Cutting a sawtooth ring of 4 triangles into fragments: lower bounds in the attractive Hubbard model

The eight sites have one orbital each, and the 12 bonds are 1–2–3–4, 1–4, 1–5, 1–6, 2–5, 2–7, 3–7, 3–8, 4–6 and 4–8. The Hamiltonian is H = −t Σ hᵢⱼ + Σ εᵢnᵢ + U Σ nᵢ↑nᵢ↓, where hᵢⱼ = Σσ (c†ᵢσ cⱼσ + h.c.) hops along a bond. Here t = 1 and U = −6, so energies are in units of t. The site energy εᵢ is −3 on sites 5, 6, 7 and 8, and 0 elsewhere.

We bound E₀, the lowest energy of this finite lattice model with six electrons, using interacting pieces of at most five sites.

Bounds are rounded outwards (lower ones down, upper ones up, after a tiny safety margin that can shift even round values). Gaps and percentages come from the printed numbers.

From above, the best determinant found gives −37.499 and a Lanczos vector of spin 0 over 3136 determinants gives E₀ ≤ −37.588, with a hopping energy of −3.57. For a lower bound, put xᵢ = nᵢ − 1 and qᵢ = xᵢ²/2. Since Σxᵢ = −2, the on-site terms equal −6Σqᵢ − 3x₅ − 3x₆ − 3x₇ − 3x₈ − 6, and any multiple μ(Σxᵢ + 2) can be subtracted. If H is cut into pieces, E₀ is at least the sum of their lowest eigenvalues, each taken over all electron numbers N and spins S (Anderson's bound).

Start with the triangles and squares. Each term is shared equally among those of the five pieces that contain it. Here μ = −3.6, which leaves a constant of 1.2. Like pieces share a row.

piece | how many | N, S | energy ≥
−0.5(h₁₂ + h₁₄ + h₂₃ + h₃₄) − 2(q₁ + q₂ + q₃ + q₄) + 1.2(x₁ + x₂ + x₃ + x₄) | 1 | 0, 0 | −8.801
−0.5h₁₂ − (h₁₅ + h₂₅) − 2(q₁ + q₂) − 6q₅ + 1.2(x₁ + x₂) + 0.6x₅ | 4 | 0, 0 | −8.001

So E₀ ≥ 1.2 − 8.801 − 4×8.001 = −39.605.

The next table tunes the shares, then adds a free-electron piece that spans the whole graph (its minimum is −Σ|one-electron levels|), and then lets overlapping pieces trade terms Sᵢ·Sⱼ, xᵢxⱼ and longer hops that cancel in the sum. Each entry has its own tuned μ. A piece that lies inside a larger one is dropped.

pieces | how many | sites in each | equal | tuned | free piece | trades | gap/hopping energy | seconds
bonds | 12 | 2 | −40.733 | −40.016 | −39.327 | −39.327 | 49% | 0.3
stars (a site and its neighbours) | 4 | 5 | −38.236 | −37.703 | −37.703 | −37.675 | 2.4% | 1.1
connected triples | 20 | 3 | −40.656 | −38.377 | −38.280 | −38.105 | 14% | 1.1
triangles and squares | 5 | 3–4 | −39.502 | −38.854 | −38.632 | −38.568 | 27% | 0.7
connected sets of four | 29 | 4 | −39.875 | −37.875 | −37.874 | −37.762 | 4.9% | 2.3
fused triangles and squares (joined in pairs where they share a bond) | 4 | 5 | −40.072 | −38.303 | −38.288 | −38.080 | 14% | 0.7

For the stars, the three steps remove 82%, 0% and 4% of the equal shares' gap. The connected triples end above the triangles and squares, although the latter have up to four sites.

Here is a whole certificate on the stars, with the shares from the column “trades” rounded. Here μ = −3.2, which leaves a constant of 0.4. Copies are images under the symmetries of H. A piece's slack is its mean in the symmetry-averaged trial state less its bound.

piece | copies | N, S | energy ≥ | slack
−0.51(h₁₂ + h₂₃) + 0.03h₁₃ − 0.12(h₁₅ + h₃₇) − 0.87(h₂₅ + h₂₇) + 0.15(q₁ + q₃) − 6.3q₂ − 3(q₅ + q₇) + 0.23(x₁ + x₃) + 2.66x₂ + 0.1(x₅ + x₇) − 0.15(x₁x₅ + x₃x₇) + 0.15(x₂x₅ + x₂x₇) + 0.22(S₁·S₅ + S₃·S₇) − 0.22(S₂·S₅ + S₂·S₇) | 4 | 2, 0 | −9.437 | 0.022
0.02(h₁₂ + h₁₄ + h₂₃ + h₃₄) − 0.06(h₁₃ + h₂₄) − 0.01(h₁₅ + h₁₆ + h₂₅ + h₂₇ + h₃₇ + h₃₈ + h₄₆ + h₄₈) + 0.08(x₁ + x₂ + x₃ + x₄) | 1 | free | −0.378 | 0.048

So E₀ ≥ 0.4 − 4×9.437 − 0.378 = −37.726. The slacks of all copies add up to 0.136, which is this certificate's gap up to rounding, and 65% of that lies in the piece on {1, 2, 3, 5, 7} and its images. The best entry in the table of all the cuts gives −37.675 ≤ E₀ ≤ −37.588.